Carrying a lower bound's operators from one geometry to the next: 8 electrons in 6 orbitals of ketene

Ketene (C₂H₂O, SMILES C=C=O, with its heavy atoms numbered from the left). It lies in the yz plane. Bond lengths in Å: C1–C2 1.29; C2–O 1.16. We keep 8 electrons in 6 atom-centred combinations of RHF/6-31G orbitals, and freeze the other 14. They are 1 = sp(O), 2 = py(C2), 3 = py(O), 4 = px(O), 5 = px(C1), 6 = px(C2).

Let a_p and b_p remove an up and a down electron from orbital p, and E_pq = a_p†a_q + b_p†b_q. Then H = Σ h_pq E_pq + ½ Σ (pq|rs) (E_pq E_rs − δ_qr E_ps) is defined by these rounded integrals, with h_pq = h_qp and (pq|rs) = (qp|rs) = (rs|pq). Any others are set to zero. That can drop small repulsion integrals, apart from their mean field, which we add to h. With that and the rounding, this H is only a model of the active space. Energies are in millihartree.
h11 = −4644, h22 = −2978, h33 = −4388, h44 = −4392, h55 = −2053, h66 = −3029, h23 = −125, h45 = −24, h46 = −149, h56 = −100
(11|11) = 886, (11|22) = 332, (11|33) = 756, (11|44) = 756, (11|55) = 188, (11|66) = 333, (22|22) = 642, (22|33) = 379, (22|44) = 370, (22|55) = 340, (22|66) = 584, (33|33) = 828, (33|44) = 743, (33|55) = 207, (33|66) = 372, (44|44) = 827, (44|55) = 205, (44|66) = 380, (55|55) = 599, (55|66) = 341, (66|66) = 665
(12|12) = 4, (13|13) = 115, (14|14) = 115, (16|16) = 4, (23|23) = 6, (25|25) = 2, (26|26) = 34, (34|34) = 42, (46|46) = 4, (56|56) = 6
(11|23) = −22, (11|45) = 12, (11|46) = −17, (11|56) = −9, (22|23) = −6, (22|45) = 2, (22|56) = −12, (33|23) = −16, (33|45) = 12, (33|46) = −8, (33|56) = −11, (44|23) = −14, (44|45) = 13, (44|46) = −9, (44|56) = −11, (55|23) = −11, (55|45) = 10, (55|46) = −7, (55|56) = −9, (66|23) = −6, (66|56) = −12
(12|13) = −11, (14|15) = 3, (14|16) = −10, (23|46) = 3, (26|34) = 4

E₀ is the lowest energy of this finite-basis H for 8 electrons with total spin 0. ⟨H⟩ is linear in the moments γ_pq = ⟨E_pq⟩ and Γ(pq|rs) = ⟨E_pq E_rs⟩ − δ_qr γ_ps, the spin-free one- and two-electron reduced density matrices (RDMs). As H is real, we can take the state to be real, with γ_pq = γ_qp and Γ(pq|rs) = Γ(rs|pq) = Γ(qp|sr). Minimizing ⟨H⟩ over all values of the moments that meet a chosen set of necessary conditions is a semidefinite program, and gives a lower bound (the variational 2-RDM method, or bootstrap).

Our operators are the excitations E_pq, the triplet excitations M_pq = √6 b_p†a_q, the singlet pairs S_pq = b_q a_p + b_p a_q, the triplet pairs T_pq = √6 a_q a_p, the hole pairs S† and T†, and c_p = √2 a_p and c†. The square roots only clear fractions. Averaging a state over all directions of its spin leaves γ and Γ unchanged, so we always do so, for trial states too. Then γ and Γ determine the averages of our operators' products. Normal ordering gives
⟨E_pq†E_rs⟩ = δ_pr γ_qs + Γ(qp|rs)
⟨M_pq†M_rs⟩ = 3δ_pr γ_qs − Γ(qp|rs) − 2Γ(qs|rp)
⟨S_pq†S_rs⟩ = Γ(pr|qs) + Γ(ps|qr)
⟨T_pq†T_rs⟩ = Γ(pr|qs) − Γ(ps|qr)
For holes, add 2δ_pq w_rs + 2δ_rs w_pq − δ_ps w_rq − δ_rq w_ps to each Γ(pq|rs), where w = δ − γ.

The N-representability conditions that we impose are:
- Sum rules, two for the number of electrons and one for the total spin: Σ γ_pp = 8, Σ_r Γ(pq|rr) = 7γ_pq and Σ_r Γ(pr|rq) = −2γ_pq.
- Box bounds: 0 ≤ γ_pp ≤ 2, 0 ≤ Γ(pp|qq) ≤ 4, and any other γ is within ±1 and Γ within ±2.
- ⟨A†A⟩ ≥ 0 for each single operator A above.
- The square O†O has ⟨O†O⟩ ≥ 0 for every real combination O of the operators in a chosen basis, so that their moment matrix ⟨A†B⟩ is positive semidefinite. It has a block for each type of operator, and the constant 1 counts as type E. Complete blocks give the P (S, T), Q (S†, T†) and G (E, M) conditions.

This H is small enough to diagonalize, so we do that first. To make a trial state, we take the main kets of the exact lowest state, and optimize and round their amplitudes. This trial state, which we don't normalize, gives an upper bound. In its kets, pq creates the singlet pair a_p†b_q† + a_q†b_p†, and pp creates a_p†b_p†.
ψ = 50|11 33 44 56⟩ + 47|11 23 44 56⟩ + 47|11 33 44 55⟩ + 44|11 23 44 55⟩ − 36|11 33 45 66⟩ + 35|11 33 46 55⟩ + 26|11 33 44 66⟩ + 23|11 23 44 66⟩ + 21|11 22 44 56⟩ + 20|11 22 44 55⟩ + 20|11 23 46 55⟩ − 19|11 23 45 66⟩ + 14|11 33 55 66⟩ + 10|11 22 44 66⟩ − 6|11 22 45 66⟩ + 6|11 22 46 55⟩ + 5|11 23 55 66⟩ + 2|11 26 35 44⟩ − 2|22 33 44 55⟩ − 2|22 33 44 56⟩ + |11 26 34 55⟩
Its energy is U ≈ −18030.975, and its correlation energy, counted from the determinant of its most occupied natural orbitals, is 66. The orbitals hold 2.00, 0.63, 1.37, 1.72, 1.29 and 0.99 electrons. By the gap we mean U minus the lower bound, and by a gain or loss a rise or fall of the lower bound. We also solve with complete blocks beforehand, and use that bound and E₀ to judge our progress and decide when to stop.

We start with these operators in the basis:
Complete blocks: E, M, S, T
The bound is then −18047.23.

At each step we look for single operators or small groups that would rule out the current minimizer, and shortlist them, mainly by cheap estimates that use ψ. We try each candidate by solving again, and keep the one that raises the bound most per operator. Those that we show or work through are picked afterwards: the winner, and a sample that favours large gains and violations. Choices are made before rounding, and ties or very near ties are broken arbitrarily. Gains, losses and computed bounds follow from the rounded gaps, so a very small gain or loss shows as zero. Moments, matrix entries, weights and other diagnostics are each rounded from unrounded values, so they can disagree in the last digits, or show as zero when small. Numbers are computed in floating point unless they are called proved. Proved bounds are rounded outwards, and the windows between them come from the printed numbers, as do percentages. By the minimizer we mean the optimal moments, taken near their analytic centre if they aren't unique.

In tables, O combines the new operators, and perhaps some already in the basis, so that its square has a negative average at the minimizer.

Steps 1 to 8, showing only what we keep:
step | gap | add | O | ⟨O†O⟩ | in ψ | gain
1 | 16.25 | S11†, S33†, S44† | S11† + 0.9 S44† + 0.6 S33† | −0.22 | 0.079 | 5.17
2 | 11.08 | S55†, S56† | S44† + S55† + 0.6 S56† | −0.12 | 0.014 | 2.26
3 | 8.82 | S66† | S44† + 0.9 S56† + 0.8 S66† | −0.055 | 0.0071 | 0.63
4 | 8.19 | S46† | S44† + 0.8 S46† + 0.5 S55† | −0.031 | 0.0003 | 0.68
5 | 7.51 | S22† | S66† + 0.9 S56† − 0.7 S33† + 0.3 S22† | −0.077 | 0.026 | 0.72
6 | 6.79 | T25†, T34†, T36† | T34† + 0.8 T36† − 0.3 T25† | −0.035 | 0.022 | 1.13
7 | 5.66 | T26† | T34† + 0.7 T36† + 0.2 T26† | −0.010 | 0.0021 | 0.25
8 | 5.41 | T24† | T24† + 0.8 T34† + 0.35 T26† | −0.028 | 0.0064 | 1.00

With 13 operators added, the gap is 4.41. We stop here, and accept this gap against the 2.486 that complete blocks would leave. We try removing each operator in turn, and drop 50 that add little. We keep these, with a gap of 4.76:
Block E: all but E11, E12, E13, E21, E24, E25, E31, E34, E35, E41, E42 and E61
Block M: all but M11, M14, M15, M16, M21, M34, M41, M51, M53 and M61
Block S: S22, S23, S44, S45, S46, S55, S56, S66
Block S†: S11†, S22†, S33†, S44†, S46†, S55†, S56†, S66†
Block T†: T24†, T25†, T26†, T34†, T36†

The dual solution is a certificate: it writes ⟨H⟩ as the bound plus nonnegative terms, such as weighted squares. A term's slack is its value in ψ, so the slacks add up to the gap and show where the bound, or ψ, falls short. In a tight certificate, an operator's square can therefore have a large weight only if the operator nearly annihilates ψ. A certificate's split into squares isn't unique, so squares that we quote in different places can come from different splits.

The sum-of-squares certificate for the conditions that we chose, rounded to rational numbers and verified in exact arithmetic, proves E₀ ≥ −18035.74. These are some of its main squares:
weight | operator | slack
142 | M33 + 0.78 M55 + 0.74 M22 + 0.62 M44 + … | 0.22
112 | E55 + 0.47 E32 + 0.46 E22 − 1.46 + … | 0.35
85 | E44 + 0.86 E33 − 0.84 E46 − 1.45 + … | 0.80
67 | T24† − 0.68 T36† + 0.17 T26† + 0.07 T25† | 0.16
The sum M22 + M33 is √6 times the spin-lowering operator of py(C2) and py(O) together, whose spins largely cancel: its square averages to 0.004 in ψ, against 1.6 for M33 alone.
The operator T26† + 1.2 T25† puts an electron into the bonding combination of px(C2) and px(C1), φ6 + 1.2φ5 (where φ_p is orbital p), which already holds 1.96 electrons. So its square averages to only 0.21 in ψ, against 2.0 for T26† alone.

With the trial state, we have proved −18035.74 ≤ E₀ ≤ −18030.97, a window of 4.77, or 7.2% of ψ's correlation energy. Our earlier diagonalization gave E₀ ≈ −18031.81, so the lower bound is off by 3.93 and the upper by 0.84.

The next geometry: 8 electrons in 6 orbitals of ketene with its C2–O bond stretched to 1.50 Å. The orbitals are now 1 = s(O), 2 = py(C2), 3 = py(O), 4 = px(O), 5 = px(C1), 6 = px(C2). We number each geometry's orbitals to match the last as well as we can, by their names, integrals and mean-field density, and carry each operator over by those numbers. H now has these integrals:
h11 = −4827, h22 = −2642, h33 = −4259, h44 = −4287, h55 = −1913, h66 = −2697, h23 = −29, h45 = −18, h46 = −54, h56 = −115
(11|11) = 830, (11|22) = 292, (11|33) = 750, (11|44) = 756, (11|55) = 174, (11|66) = 295, (22|22) = 610, (22|33) = 316, (22|44) = 310, (22|55) = 339, (22|66) = 562, (33|33) = 780, (33|44) = 707, (33|55) = 183, (33|66) = 314, (44|44) = 792, (44|55) = 182, (44|66) = 318, (55|55) = 613, (55|66) = 337, (66|66) = 645
(12|12) = 2, (13|13) = 143, (14|14) = 145, (16|16) = 2, (23|23) = 4, (25|25) = 2, (26|26) = 32, (34|34) = 39, (46|46) = 2, (56|56) = 5
(11|23) = −18, (11|45) = 9, (11|46) = −12, (11|56) = −6, (22|23) = −11, (22|46) = −6, (22|56) = −10, (33|23) = −15, (33|45) = 8, (33|46) = −7, (33|56) = −7, (44|23) = −13, (44|45) = 9, (44|46) = −9, (44|56) = −7, (55|23) = −10, (55|45) = 6, (55|46) = −6, (55|56) = −10, (66|23) = −11, (66|46) = −7, (66|56) = −9
(12|13) = −8, (14|15) = 2, (14|16) = −7, (23|46) = 2, (26|34) = 2

As before, we first diagonalize H, solve with complete blocks, and make a trial state:
ψ = 50|11 33 44 56⟩ + 36|11 33 44 55⟩ + 35|11 23 44 56⟩ + 30|11 33 44 66⟩ + 27|11 23 44 55⟩ − 21|11 33 45 66⟩ + 19|11 23 44 66⟩ + 17|11 33 46 55⟩ + 8|11 22 44 56⟩ + 7|11 22 44 55⟩ − 7|11 23 45 66⟩ + 6|11 23 46 55⟩ + 4|11 22 44 66⟩ + 3|11 33 55 66⟩ + 2|11 26 35 44⟩ − |11 22 45 66⟩ + |11 22 46 55⟩
Its energy is U ≈ −17921.151, and its correlation energy, counted from the determinant of its most occupied natural orbitals, is 59. The orbitals hold 2.00, 0.47, 1.53, 1.89, 1.12 and 1.00 electrons, each rounded separately.

With the same 72 operators, the bound is −17925.64 and the gap is 4.49. This is what removing some of them would lose, for the last H and for this one:
operator | loss before | loss now
E64 | 1.31 | 0.72
M33 | 2.56 | 1.37
M52 | 0.23 | 0.03
M56 | 0.16 | 0.14
S66 | 1.53 | 1.92
S22† | 8.72 | 5.30

If a square averages to −v at the minimizer, forcing it up to zero should raise the bound by about kv²/2, where k is its stiffness. A new operator often gains more than that, since it allows other squares too. One extra solve gives the stiffness of every square: 1/k = gᵀ(∇²Φ)⁻¹g, where g is the gradient of that average with respect to the independent moments, and Φ = −μ Σ log det is the interior-point solver's barrier, summed over the blocks and scalar inequalities, at the central path's point with μ = gap/200.

Step 1. The gap is 4.49. We try 21 candidates, and show 11.
Terms with most slack, taking at most one from each block: the square of E66 − 0.74 E33 + 0.63 E32 + 0.49 E22 + … with weight 117 has 1.0; the square of S11† + 0.41 S55† + 0.34 S56† + 0.24 S44† + … with weight 132 has 0.6.
(a) The minimizer has Γ(14|15) = −0.016 (0.000 in ψ; coefficient 4 in ⟨H⟩, counting every term with this moment) and γ45 = −0.292 (−0.278 in ψ; coefficient −36 in ⟨H⟩). For A = S11†, B = S45† and C = S55†,
⟨A†A⟩ = 4 − 4γ11 + 2Γ(11|11) = 0.001
⟨A†B⟩ = 2Γ(14|15) = −0.032, ⟨B†B⟩ = 2 − γ44 − γ55 + Γ(44|55) + Γ(45|54) = 0.146
⟨A†C⟩ = 2Γ(15|15) = −0.003, ⟨B†C⟩ = −2γ45 + 2Γ(45|55) = 0.236, ⟨C†C⟩ = 4 − 4γ55 + 2Γ(55|55) = 0.40
So O = A + 0.8B − 0.4C has ⟨O†O⟩ = −0.041, against 0.0079 in ψ.
Adding S45† would give the enlarged matrix the lowest eigenvalue −0.036, whose eigenvector's square has stiffness 71, which suggests a gain of 0.05. It gains 0.13.
(b) The minimizer has Γ(14|15) = −0.016 (0.000 in ψ; coefficient 4 in ⟨H⟩). For A = E15 and B = E41,
⟨A†A⟩ = γ55 + Γ(15|51) = 0.0002
⟨A†B⟩ = Γ(14|15) = −0.016, ⟨B†B⟩ = γ11 + Γ(14|41) = 0.13
So O = A + 0.1B has ⟨O†O⟩ = −0.0017, against 0.0011 in ψ.
Adding E41 would give eigenvalue −0.0073 and stiffness 770, so we expect 0.02. It gains 0.04.
(c) The minimizer has Γ(23|33) = 0.660 (0.679 in ψ; coefficient −30 in ⟨H⟩) and γ33 = 1.536 (1.529 in ψ). For A = S33†, B = S23† and C = S22†,
⟨A†A⟩ = 4 − 4γ33 + 2Γ(33|33) = 0.040
⟨A†B⟩ = −2γ23 + 2Γ(23|33) = −0.216, ⟨B†B⟩ = 2 − γ22 − γ33 + Γ(22|33) + Γ(23|32) = 0.87
⟨A†C⟩ = 2Γ(23|23) = 0.294, ⟨B†C⟩ = −2γ23 + 2Γ(22|23) = −1.34, ⟨C†C⟩ = 4 − 4γ22 + 2Γ(22|22) = 2.18
So O = A + 0.5B + 0.2C has ⟨O†O⟩ = −0.022, against 0.0032 in ψ.
Adding S23† would give eigenvalue −0.038 and stiffness 79, so we expect 0.06. It gains 0.57.
Gains from other candidates: E35 → 0.02; E61 → 0.04; M15 and M41 → 0.02; M15, M41 and M61 → 0.03; M53 → 0.02; S33 → 0.01; T23† and T45† → 0.00; T35† → 0.21.
We keep S23†, which puts a singlet pair into py(C2) and py(O). To see why S33† and S23† go together, note that S33†|11 22 44 56⟩ = −S23†|11 23 44 56⟩. These kets have amplitudes 8 and 35 in ψ, so they cancel in S33† + 0.23 S23†. Its square averages to 0.00046 in ψ, against 0.049 for S33† alone. The new certificate has S23† in the square of S33† + 0.37 S23† + 0.1 S66† − 0.08 S11† + …, with weight 42, and its cross terms with S23† supply −5.2 of the coefficient −16 of Γ(12|13) in ⟨H⟩.

Step 2. The gap is 3.92. We try 20 candidates, and show 10.
(a) The minimizer has Γ(14|15) = −0.017 (0.000 in ψ; coefficient 4 in ⟨H⟩). For A = M15, B = M41 and C = M61,
⟨A†A⟩ = 3γ55 − 2Γ(11|55) − Γ(15|51) = 0.001
⟨A†B⟩ = −3Γ(14|15) = 0.052, ⟨B†B⟩ = 3γ11 − 2Γ(11|44) − Γ(14|41) = 0.37
⟨A†C⟩ = −3Γ(15|16) = −0.010, ⟨B†C⟩ = −2Γ(11|46) − Γ(14|61) = −0.97, ⟨C†C⟩ = 3γ11 − 2Γ(11|66) − Γ(16|61) = 3.01
So O = A − 0.5B − 0.2C has ⟨O†O⟩ = −0.028, against 0.016 in ψ.
Adding M15, M41 and M61 would give eigenvalue −0.026 and stiffness 80, so we expect 0.03. They gain 0.04, though none of them helps alone.
(b) The minimizer has Γ(14|15) = −0.017 (0.000 in ψ; coefficient 4 in ⟨H⟩). For A = S11†, B = S45† and C = S55†,
⟨A†A⟩ = 4 − 4γ11 + 2Γ(11|11) = 0.001
⟨A†B⟩ = 2Γ(14|15) = −0.035, ⟨B†B⟩ = 2 − γ44 − γ55 + Γ(44|55) + Γ(45|54) = 0.147
⟨A†C⟩ = 2Γ(15|15) = −0.002, ⟨B†C⟩ = −2γ45 + 2Γ(45|55) = 0.236, ⟨C†C⟩ = 4 − 4γ55 + 2Γ(55|55) = 0.40
So O = A + 0.8B − 0.4C has ⟨O†O⟩ = −0.046, against 0.0079 in ψ.
Adding S45† would give eigenvalue −0.041 and stiffness 68, so we expect 0.06. It gains 0.15.
(c) The minimizer has Γ(24|35) = 0.06 (0.00 in ψ; coefficient 0 in ⟨H⟩) and Γ(25|34) = −0.030 (0.000 in ψ; coefficient 0 in ⟨H⟩). For A = T23† and B = T45†,
⟨A†A⟩ = 6 − 3γ22 − 3γ33 + Γ(22|33) − Γ(23|32) = 0
⟨A†B⟩ = Γ(24|35) − Γ(25|34) = 0.09, ⟨B†B⟩ = 6 − 3γ44 − 3γ55 + Γ(44|55) − Γ(45|54) = 0.01
So O = A − B has ⟨O†O⟩ = −0.17, against 0.001 in ψ.
Adding T23† and T45† would give eigenvalue −0.086 and stiffness 6.2, so we expect 0.02. They gain 0.00. The new minimizer satisfies this square mainly by moving Γ(24|35) from 0.060 to 0.005.
Gains from other candidates: E25 and E35 → 0.01; E25, E35 and E42 → 0.02; E35 → 0.01; E41 → 0.04; M15 and M41 → 0.03; M53 → 0.05; T35† → 0.10.
We keep S45†, which puts a singlet pair into px(O) and px(C1).

Step 3. The gap is 3.77. We try 18 candidates, and show 8.
Slack in each block or other part of the certificate, leaving out any that rounds to zero: single operators 0.58, E 1.08, M 0.98, S 0.32, S† 0.62, T† 0.19.
The off-diagonal moments that lower the minimizer's energy most, relative to ψ, are Γ(26|26) = −0.04 (0.00 in ψ; coefficient 32 in ⟨H⟩), Γ(26|62) = −0.276 (−0.242 in ψ; coefficient 32 in ⟨H⟩), γ46 = 0.324 (0.316 in ψ; coefficient −108 in ⟨H⟩) and Γ(13|31) = −1.534 (−1.529 in ψ; coefficient 143 in ⟨H⟩).
add | lowest eigenvector of the enlarged matrix | eigenvalue −v | eigenvector's square in ψ | k | kv²/2 | gain
E25, E35 | 0.5 E52 + 0.5 E35 − 0.5 E36 − 0.4 E43 + … | −0.0052 | 0.0043 | 690 | 0.01 | 0.01
E35 | 0.7 E52 − 0.4 E53 + 0.3 E62 + 0.2 E35 + … | −0.0023 | 0.0087 | 1200 | <0.01 | 0.01
E42 | 0.6 E52 + 0.4 E42 − 0.4 E43 + 0.4 E62 + … | −0.0012 | 0.0074 | 3200 | <0.01 | 0.01
M53 | 0.7 M42 − 0.6 M43 + 0.3 M52 − 0.2 M53 + … | −0.0039 | 0.0076 | 2500 | 0.02 | 0.05
S34†, S35† | S34† − 0.2 S35† | −0.010 | 0.0015 | 9200 | 0.46 | 0.63
S34†, S36† | S34† + 0.2 S36† | −0.0089 | 0.00054 | 21000 | 0.83 | 0.91
T23†, T45†, T46† | 0.6 T45† + 0.6 T23† − 0.5 T46† | −0.023 | 0.0005 | 46 | 0.01 | 0.12
T35† | 0.6 T24† − 0.6 T34† + 0.4 T35† + 0.2 T25† + … | −0.0036 | 0.0021 | 2700 | 0.02 | 0.04
We keep S34† and S36†. Note that S34†|11 23 45 66⟩ = S36†|11 23 44 56⟩. These kets have amplitudes −7 and 35 in ψ, so they cancel in S34† + 0.2 S36†. Its square averages to 0.00031 in ψ, against 0.011 for S34† alone. The new certificate has S36† in the square of S34† + 0.16 S36†, with weight 179, and its cross terms with S36† supply −56 of the coefficient −108 of γ46 in ⟨H⟩.

With 4 operators added, the gap is 2.855. We stop here, and accept this gap against the 1.814 that complete blocks would leave. We try removing each operator in turn, and drop 11 that add little. We keep these, with a gap of 3.08:
Block E: all but E11, E12, E13, E14, E21, E24, E25, E26, E31, E34, E35, E36, E41, E42, E51, E61 and E62
Block M: all but M11, M12, M13, M14, M15, M16, M21, M31, M34, M41, M51, M52, M53, M61 and M62
Block S: S22, S23, S44, S45, S46, S55, S56, S66
Block S†: all but S12†, S13†, S14†, S15†, S16†, S24†, S25†, S26† and S35†
Block T†: T24†, T26†, T34†, T36†

The sum-of-squares certificate for the conditions that we chose, rounded to rational numbers and verified in exact arithmetic, proves E₀ ≥ −17924.23. These are some of its main squares:
weight | operator | slack
216 | E33 + 0.74 E44 − 0.51 E32 − 2.78 + … | 0.40
196 | M66 + 0.95 M44 + 0.94 M55 + 0.93 M33 + … | 0.03
82 | E55 − 0.5 E56 + 0.34 E65 − 0.95 + … | 0.21
21 | M22 + 0.82 M33 + 0.76 M55 − 0.61 M56 + … | 0.20
The operator E33 − 1.9 E32 takes an electron from the combination of orbitals φ3 − 1.9φ2, which holds only 0.05 electrons. So its square averages to only 0.36 in ψ, against 2.6 for E33 alone.

With the trial state, we have proved −17924.23 ≤ E₀ ≤ −17921.15, a window of 3.08, or 5.2% of ψ's correlation energy. Our earlier diagonalization gave E₀ ≈ −17921.92, so the lower bound is off by 2.31 and the upper by 0.77.

The next geometry: 8 electrons in 6 orbitals of ketene with its C2–O bond stretched to 2.40 Å. H now has these integrals:
h11 = −5079, h22 = −1949, h33 = −4418, h44 = −4420, h55 = −1591, h66 = −1991, h23 = 12, h45 = −5, h46 = 6, h56 = −139
(11|11) = 796, (11|22) = 212, (11|33) = 767, (11|44) = 767, (11|55) = 140, (11|66) = 214, (22|22) = 607, (22|33) = 210, (22|44) = 210, (22|55) = 338, (22|66) = 553, (33|33) = 796, (33|44) = 717, (33|55) = 139, (33|66) = 212, (44|44) = 797, (44|55) = 139, (44|66) = 213, (55|55) = 612, (55|66) = 335, (66|66) = 627
(13|13) = 156, (14|14) = 157, (25|25) = 2, (26|26) = 31, (34|34) = 40, (56|56) = 5
(11|23) = −6, (11|45) = 2, (11|46) = −5, (11|56) = −3, (22|23) = −3, (22|46) = −2, (22|56) = −11, (33|23) = −6, (33|45) = 2, (33|46) = −4, (33|56) = −3, (44|23) = −5, (44|45) = 2, (44|46) = −5, (44|56) = −3, (55|23) = −2, (55|56) = −12, (66|23) = −3, (66|46) = −3, (66|56) = −11
(12|13) = −2, (14|16) = −2

As before, we first diagonalize H, solve with complete blocks, and make a trial state:
ψ = 200|11 33 44 56⟩ + 147|11 33 44 55⟩ + 120|11 33 44 66⟩ + 8|11 23 44 56⟩ − 7|11 22 33 44⟩ + 7|11 23 44 55⟩ − 7|11 33 45 66⟩ + 6|11 33 46 55⟩ + 5|11 23 44 66⟩
Its energy is U ≈ −18502.761, and its correlation energy, counted from the determinant of its most occupied natural orbitals, is 29. The orbitals hold 2.00, 0.00, 2.00, 2.00, 1.06 and 0.94 electrons.

With the same 65 operators, the bound is −18502.786 and the gap is 0.025. This is what removing some of them would lose, for the last H and for this one:
operator | loss before | loss now
M35 | 0.20 | 0.072
S46 | 0.28 | 0.000
S56 | 1.17 | 0.000
S11† | 652 | 642
S33† | 365 | 392
T24† | 2.09 | 0.000
T36† | 2.05 | 0.000

We add nothing here, and accept this gap against the 0.017 that complete blocks would leave. We try removing each operator in turn, and drop 25 that add little. We keep these, with a gap of 0.026:
Block E: 1, E22, E23, E32, E33, E44, E45, E46, E54, E55, E56, E64, E65, E66
Block M: M22, M23, M24, M25, M26, M32, M33, M35, M36, M44, M45, M46, M54, M55, M56, M64, M65, M66
Block S: S22, S55, S66
Block S†: S11†, S23†, S33†, S44†, S46†

The sum-of-squares certificate for the conditions that we chose, rounded to rational numbers and verified in exact arithmetic, proves E₀ ≥ −18502.788. These are some of its main squares:
weight | operator | slack
250 | E55 + 0.76 E33 + 0.49 E44 − 3.41 + … | 0.004
105 | M46 − 0.12 M56 + 0.09 M55 + 0.09 M66 + … | 0.001
88 | M66 + 0.67 M44 + 0.63 M55 + 0.47 M33 + … | 0.002
69 | M22 + 0.77 M33 + 0.45 M55 + 0.43 M44 + … | 0.003
The operator M56 − 0.9 M55 takes an electron from the antibonding combination of px(C2) and px(C1), φ6 − 0.9φ5, which holds only 0.08 electrons. So its square averages to only 0.19 in ψ, against 0.75 for M56 alone.

With the trial state, we have proved −18502.788 ≤ E₀ ≤ −18502.761, a window of 0.027, or 0.093% of ψ's correlation energy. Our earlier diagonalization gave E₀ ≈ −18502.778, so the lower bound is off by 0.010 and the upper by 0.017.

Here is a summary, with the gap that each H has if we give it the final basis, or complete blocks:
C2–O in Å | gap at first | added | dropped | kept | gap then | with the final basis | with complete blocks
1.16 | 16.25 | 13 | 50 | 72 | 4.76 | 65.3 | 2.486
1.5 | 4.49 | 4 | 11 | 65 | 3.08 | 40.7 | 1.814
2.4 | 0.025 | 0 | 25 | 40 | 0.026 | 0.026 | 0.017